A ground-state bootstrap for the Kitaev chain in a field

Each cell n ∈ ℤ has two spins ½, with Pauli matrices (Xₙ, Yₙ, Zₙ) and (X′ₙ, Y′ₙ, Z′ₙ), and

H = Σₙ [−XₙX′ₙ − 0.75 Y′ₙYₙ₊₁ − 0.5 (Zₙ + Z′ₙ)].

Without a trial state, bound ⟨XₙX′ₙ⟩ and the energy per cell, e, in every translation-invariant ground state.

Bounds are rounded outwards (lower ones down, upper ones up). Widths and percentages come from the printed bounds.

A ground state is stationary and no local operator A can lower its energy, so ⟨[H, A]⟩ = 0 and ⟨A†[H, A]⟩ ≥ 0. For example,

[H, Xₙ] = 2i(−0.5Yₙ + 0.75Y′ₙ₋₁Zₙ),
[H, Zₙ] = 2i(−0.75Y′ₙ₋₁Xₙ + YₙX′ₙ),
[H, X′ₙ] = 2i(−0.5Y′ₙ + 0.75Z′ₙYₙ₊₁),
[H, Z′ₙ] = 2i(XₙY′ₙ − 0.75X′ₙYₙ₊₁).

A semidefinite program over locally translation-invariant density matrices on four spins (ordered 1, 1′, 2, …) gives only ⟨XₙX′ₙ⟩ ≥ −1. Each line adds one equation, or the real part of one inequality, rescaled and with its strings translated to the origin. It was picked for its gain and brevity, from up to 12 violated ones tried at that step. Its value at the previous optimum and the program's new bound follow.
- A = 2Y′₁ + iX₁Z′₁: ⟨Z₁ + 4Z′₁ + 10X₁X′₁ + 3Y′₁Y₂⟩ ≥ 8 (was −10.00), and now ⟨XₙX′ₙ⟩ ≥ 0.232.
- A = X₁Y′₁: ⟨4Z′₁ − 2X₁X′₁ + 2Y₁Y′₁ − 3Y′₁Z₂Y′₂⟩ = 0 (was 2.40), and now ⟨XₙX′ₙ⟩ ≥ 0.302.
- A = X′₁ + 2iY′₁ − X₁Z′₁: ⟨2Z₁ + 14Z′₁ + 22X₁X′₁ + 2Y₁Y′₁ + 9Y′₁Y₂ − 3Y′₁Z₂Y′₂⟩ ≥ 24 (was 20.55), and now ⟨XₙX′ₙ⟩ ≥ 0.459.
- A = Y′₁X₂: ⟨3Z₁ + 2X′₁X₂ − 2Y′₁Y₂ − 4X₁Z′₁X₂⟩ = 0 (was −1.65), and now ⟨XₙX′ₙ⟩ ≥ 0.495.

Starting afresh from ⟨XₙX′ₙ⟩ ≤ 1:
- A = 2X₂ + iY₂ − iY′₁Z₂: ⟨13Z₁ + 2Z′₁ + 12X₁X′₁ + 2X′₁X₂ + 17Y′₁Y₂ − 4X₁Z′₁X₂⟩ ≥ 20 (was 12.00), and now ⟨XₙX′ₙ⟩ ≤ 0.951.
- A = X₁Y′₁: ⟨4Z′₁ − 2X₁X′₁ + 2Y₁Y′₁ − 3Y′₁Z₂Y′₂⟩ = 0 (was −1.88), and now ⟨XₙX′ₙ⟩ ≤ 0.887.
- A = X′₁Z₂Y′₂: ⟨X′₁Z₂X′₂ − Y′₁Z₂Y′₂⟩ = 0 (was 0.68), and now ⟨XₙX′ₙ⟩ ≤ 0.864.
- A = 2X′₁X₂ + iX′₁Y₂ + iY′₁X₂: ⟨8Z₁ + 8Z′₁ + 4X₁X′₁ − 3X′₁X₂ + 3Y′₁Y₂ − 8Z′₁Z₂⟩ ≥ 8 (was 5.40), and now ⟨XₙX′ₙ⟩ ≤ 0.846.

Starting afresh from e ≤ 1.601:
- A = 2Z′₁ − 2iX₁Y′₁ − iY₁X′₁: ⟨18Z₁ + 18Z′₁ + 36X₁X′₁ − 16Y₁Y′₁ − 16Z₁Z′₁ + 27Y′₁Y₂ + 12Y₁Y₂⟩ ≥ 32 (was −83.61), and now e ≤ −0.419.
- A = 2X₁ + 2iY₁ − Z₁X′₁: ⟨12Z₁ + Z′₁ + 12X₁X′₁ + 2Y₁Y′₁ + 9Y′₁Y₂ − 3Y₁Z′₁Y₂⟩ ≥ 16 (was −4.68), and now e ≤ −0.530.
- A = 2X′₁ + 2iY′₁ + iZ₁Y′₁: ⟨8Z₁ − 18Z′₁ − 16X₁X′₁ − 8Z₁Z′₁ − 15Y′₁Y₂⟩ ≤ −16 (was 16.86), and now e ≤ −1.051.

The state may be averaged over complex conjugation and over the Pauli strings that commute with H, which settles many equations. With the remaining ones that fit the window (for single strings A within it), and the inequalities of all A on k adjacent spins, the bounds are as follows. Widths are those of e, relative to the estimate |e| ≈ 1.56323 from the trial state below.

spins | k | equations | ⟨XₙX′ₙ⟩ | e | width / |e| | time
3 | 1 | 4 | 0.128 to 0.935 | −1.665 to −0.999 | 43% | 0.07 s
4 | 2 | 12 | 0.511 to 0.710 | −1.601 to −1.401 | 13% | 0.1 s
5 | 3 | 64 | 0.584 to 0.602 | −1.56939 to −1.556 | 0.86% | 1 s
6 | 3 | 240 | 0.584 to 0.602 | −1.56939 to −1.556 | 0.86% | 16 s

A matrix-product state of bond dimension 16 has ⟨XₙX′ₙ⟩ = 0.5918 and proves e ≤ −1.56323. On five spins:

conditions | ⟨XₙX′ₙ⟩
equations only | −0.937 to 0.937
equations, k = 1 | 0.148 to 0.865
equations, k = 2 | 0.526 to 0.667
equations, k = 3 | 0.584 to 0.602
e ≤ −1.56323 only | 0.519 to 0.672
equations, k = 3, e ≤ −1.56323 | 0.589 to 0.602

The interval from commutators, of width 0.018, is 8.5 times narrower than the one from the trial energy, of width 0.153. On five spins positivity alone gives e ≥ −1.56999, and commutators raise that to −1.56939, closing about 9% of its gap to −1.56323. Without a trial state, the best bounds are 0.584 ≤ ⟨XₙX′ₙ⟩ ≤ 0.602 and −1.56939 ≤ e ≤ −1.556. They come from the first table's row for six spins. The programs' certificates are not printed.